Error bounds on the number of promoted electrons in 1,3,4-oxadiazole

1,3,4-Oxadiazole, C₂H₂N₂O, is the planar ring O–CH–N–N–CH, numbered 1 to 5 in that order. The ring atoms lie on a circle in the yz plane, with z pointing from its centre to O1 and numbers increasing from +z towards +y, and outside bonds are radial. Its bonds, and their symmetric copies, are O1–C2 = 1.34, C2–N3 = 1.30, N3–N4 = 1.38 and C–H = 1.09 Å. Ĥ is the Coulomb Hamiltonian of 6 π electrons (30 more are frozen) in 5 orbitals: π₁² π₂² π₃² of Hartree–Fock (RHF) in cc-pVDZ, and the 2 virtual π combinations closest to the STO-3G space. Its rounded integrals define a finite-basis problem, not the continuum one. Energies are in mEh, with totals counted from E(RHF) = −260.625 Eh. The Fock levels are π₁ −695 (54% on O1), π₂ −484 (33% each on N3 and N4), π₃ −391 (31% each on C2 and C5), π₄ 220 (33% each on C2 and C5) and π₅ 281 (31% each on N3 and N4). Percentages are uncertified weights of orbitals on atoms and, below, of vectors in excitations i → a of the RHF determinant (only the largest are listed).

ψ is the lowest of 28 ¹A₁ states (in C₂v), and A is the number of promoted electrons, the total occupation of the orbitals that RHF leaves empty. Operators are projected on these states. Atomic orbitals are the valence STO-3G functions, projected on the active orbitals and Löwdin-orthogonalized. Enclose ⟨A⟩ in ψ from the means E, a and standard deviations σ, Δ of Ĥ, A in trial states φ: the normalized Møller–Plesset wavefunctions through a given order. A sharp floor under the second level may be used. Bounds are rounded outwards. Widths are taken from the printed bounds; other table entries, intermediate steps and diagnostics use unrounded values.

As an exception, ratios quoted in the text come from the printed numbers. Bounds on sin θ are rounded up, and the worst-case cos θ down.

The one-electron matrix of A has the rounded eigenvalues 0 (×3), 1 (×2). Filling the unrounded ones from either end with 3 pairs gives A₋ = 0 ≤ A ≤ A₊ = 4. The determinant is an eigenstate of A, with Δ = 0, and its σ² = 224² is 24% π₂ π₃ → π₄ π₅, 17% π₃² → π₅² and 13% π₁ π₃ → π₄ π₅. The second ¹A₁ level (34% π₂ → π₄), rounded down, is β = 286. A verified Cholesky factorization of Ĥ − β plus a rank-one term proves that only ψ lies below it (this step needs the whole matrix, and is not timed below).

Write ψ = φ cos θ + χ sin θ, with χ ⊥ φ. Any admixture of levels above β adds to the spread of φ's energy, so (Temple, Eckart) tan θ ≤ σ/(β − E), which for order 1 is 92.56/(286 + 46.9): at worst, sin θ = 0.2679 and cos θ = 0.9634. If B ⪰ 0 has mean b in φ, Cauchy–Schwarz gives ⟨B⟩ ≥ ⟨ψ|B|φ⟩²/b ≥ (b cos θ − Δ sin θ)²/b for a positive bracket (Weinhold). Here a = 0.048 and Δ = 0.3055. For B = A the bracket is 0.048×0.9634 − 0.3055×0.2679 = −0.036, which adds nothing to A₋. For B = 4 − A the bracket is 3.952×0.9634 − 0.3055×0.2679 = 3.726, so ⟨A⟩ ≤ 4 − 3.726²/3.952 ≈ 0.49.

The same steps for each trial state, with the milliseconds taken to find it, give:
φ | dimension | ms | E | σ | a | Δ | sin θ ≤ | lower | upper
RHF | 1 | <0.1 | 0.0 | 224 | 0.000 | 0 | 0.616 | A₋ | 1.52
order 1 | 16 | <0.1 | −46.9 | 92.6 | 0.048 | 0.305 | 0.268 | A₋ | 0.49
order 2 | 28 | <0.1 | −55.2 | 43.2 | 0.091 | 0.419 | 0.126 | 0.01 | 0.26
order 3 | 28 | <0.1 | −57.0 | 21.1 | 0.115 | 0.469 | 0.0613 | 0.06 | 0.19
order 4 | 28 | <0.1 | −57.3 | 10.4 | 0.126 | 0.491 | 0.0304 | 0.098 | 0.160
order 6 | 28 | 0.1 | −57.5 | 2.49 | 0.134 | 0.506 | 0.00726 | 0.126 | 0.142
order 8 | 28 | 0.1 | −57.5 | 0.529 | 0.1348 | 0.508 | 0.00155 | 0.1332 | 0.1364

Every other configuration has A ≥ 1, so the RHF determinant has a weight of at least 0.8636 in ψ. The width at order 8 is 2.4% of 0.135, the distance from RHF's 0 to the uncertified true 0.135.

Diagonalization (uncertified) gives E₀ = −57.47 and ⟨A⟩ = 0.13496, and locates the slack. For some of the trial states, the table compares the bound on sin θ that an exact E₀ would allow with the true value, and then shows what the error χ is made of and how much it changes ⟨A⟩:
φ | E − E₀ | Eckart's √((E − E₀)/(β − E₀)) | true sin θ | χ | cosine of χ and (A − a)φ | linear term, sin 2θ ⟨χ, Aφ⟩ | ⟨A⟩ − a
order 1 | 11 | 0.18 | 0.12 | 85% doubles | 0.84 | 0.060 | 0.087
order 2 | 2.3 | 0.082 | 0.055 | 73% doubles | 0.81 | 0.037 | 0.044
order 3 | 0.51 | 0.039 | 0.026 | 63% doubles | 0.74 | 0.018 | 0.020
order 4 | 0.12 | 0.019 | 0.013 | 54% doubles | 0.66 | 0.0082 | 0.0086
order 6 | 0.0062 | 0.0043 | 0.0028 | 42% doubles | 0.46 | 0.0013 | 0.0013

At order 2, the bound on sin θ is 2.3 times the truth: it allows for an error only 343 above E₀, while the root-mean-square excitation is 780.

With order 8's sin θ ≤ 0.00155, other observables are bounded too:
observable | range | RHF | a | Δ | lower | upper
π population of C2, the number of electrons in its atomic orbital, averaged over its C₂v images | [0, 2] | 0.9774 | 0.9968 | 0.409 | 0.9954 | 0.9981
electric field gradient at N4, Σq(3x² − r²)/r⁵ over all other charges q, about that nucleus, averaged over its C₂v images (in a.u.) | [−2.48, 2.72] | 0.5299 | 0.5252 | 0.948 | 0.5222 | 0.5282